A two-dimensional electron and a repulsive charge in a magnetic field, with a flux line: moment bounds

In effective atomic units H = ½(p + A)² + 1/r in the continuum plane, with A_φ = 2r + 0.5/r and no spin. Enclose E, the lowest level that goes as e^(imφ) with m = −2 and vanishes at the origin.

Bounds are rounded outwards (lower ones down, upper ones up). Gaps and percentages come from the printed numbers.

The radial potential is 1.125/r² + 1/r − 3 + 2r². Without the charge, the lowest radial function is g = r^(3/2) exp(−r²), at 2. Write E = 2 − b. Then b < 0, and g as a trial gives b ≥ −1.07 > −2.

The true radial function ψ is positive, so μⱼ = ∫rʲgψ dr are moments of a positive measure. Testing the equation against rʲg gives (b + 2j)μⱼ₊₁ = −μⱼ + ½j(j + 3)μⱼ₋₁. From μ₀ = 1,
  μ₁ = −1/b
  μ₂ = (−μ₁ + 2μ₀)/(b + 2) = (1 + 2b)/[b(2 + b)]
  μ₃ = (−μ₂ + 5μ₁)/(b + 4) = (−11 − 7b)/[b(2 + b)(4 + b)]
  μ₄ = (−μ₃ + 9μ₂)/(b + 6) = (47 + 88b + 18b²)/[b(2 + b)(4 + b)(6 + b)]
  μ₅ = (−μ₄ + 14μ₃)/(b + 8) = (−971 − 830b − 116b²)/[b(2 + b)(4 + b)(6 + b)(8 + b)]
  μ₆ = (−μ₅ + 20μ₄)/(b + 10) = (8491 + 15850b + 4756b² + 360b³)/[b(2 + b)(4 + b)(6 + b)(8 + b)(10 + b)]

So every Hankel determinant of the moments is positive. Each is cleared of positive factors here, and solved within the interval left so far.
  μ₀μ₂ − μ₁²: −1 + b² > 0, so b ≤ −1.0000.
  μ₁μ₃ − μ₂²: 18 + 8b − 13b² − 4b³ > 0, so b ≥ −1.0454.
  3×3, from μ₀ to μ₄: −208 + 312b + 892b² + 32b³ − 564b⁴ − 247b⁵ − 28b⁶ > 0, so b ≤ −1.0292.
  3×3, from μ₁ to μ₅: 93296 + 161800b + 37420b² − 92360b³ − 86954b⁴ − 31195b⁵ − 4935b⁶ − 284b⁷ > 0, so b ≥ −1.0307.
  4×4, from μ₀ to μ₆: 69431552 + 203386112b + 96946752b² − 245742528b³ − 315560592b⁴ − 62445056b⁵ + 110047672b⁶ + 95023504b⁷ + 36199712b⁸ + 7786764b⁹ + 972333b¹⁰ + 65628b¹¹ + 1848b¹² > 0, so b ≤ −1.0301.

To illustrate, take b a little off the final result. At b = −1.04, μ₁ to μ₅ are 0.961538, 1.08173, 1.25877, 1.70903 and 2.28646, and the matrix from μ₁ has pivots 0.962, 0.0418 and −1.4. At b = −1.02, μ₁ to μ₄ are 0.9803922, 1.040416, 1.295820 and 1.620065, and the matrix from μ₀ has pivots 1.00, 0.0792 and −0.42. So both are excluded.

Exact root isolation continues this, with abs(b) taken at the last upper bound:
last moment | degree in b | b ≥ | b ≤ | gap/abs(b) | seconds
μ₂ | 2 | −1.070 | −1.000 | 0.068 | <0.001
μ₃ | 3 | −1.046 | −1.000 | 0.045 | 0.002
μ₄ | 6 | −1.046 | −1.029 | 0.017 | 0.003
μ₅ | 7 | −1.0307 | −1.0292 | 0.0015 | 0.002
μ₆ | 12 | −1.03066 | −1.03011 | 5.3e-4 | 0.005
μ₇ | 14 | −1.030176 | −1.030111 | 6.3e-5 | 0.007
μ₈ | 20 | −1.030176 | −1.030151 | 2.4e-5 | 0.01
μ₉ | 22 | −1.0301546 | −1.0301511 | 3.4e-6 | 0.02
μ₁₀ | 30 | −1.0301546 | −1.0301532 | 1.4e-6 | 0.04
μ₁₁ | 33 | −1.03015348 | −1.03015327 | 2.0e-7 | 0.04
So 3.03015327 ≤ E ≤ 3.03015348. First-order theory gives b ≈ −√2·Γ(2)/Γ(5/2) ≈ −1.0638, which overstates the repulsion by 3.3%.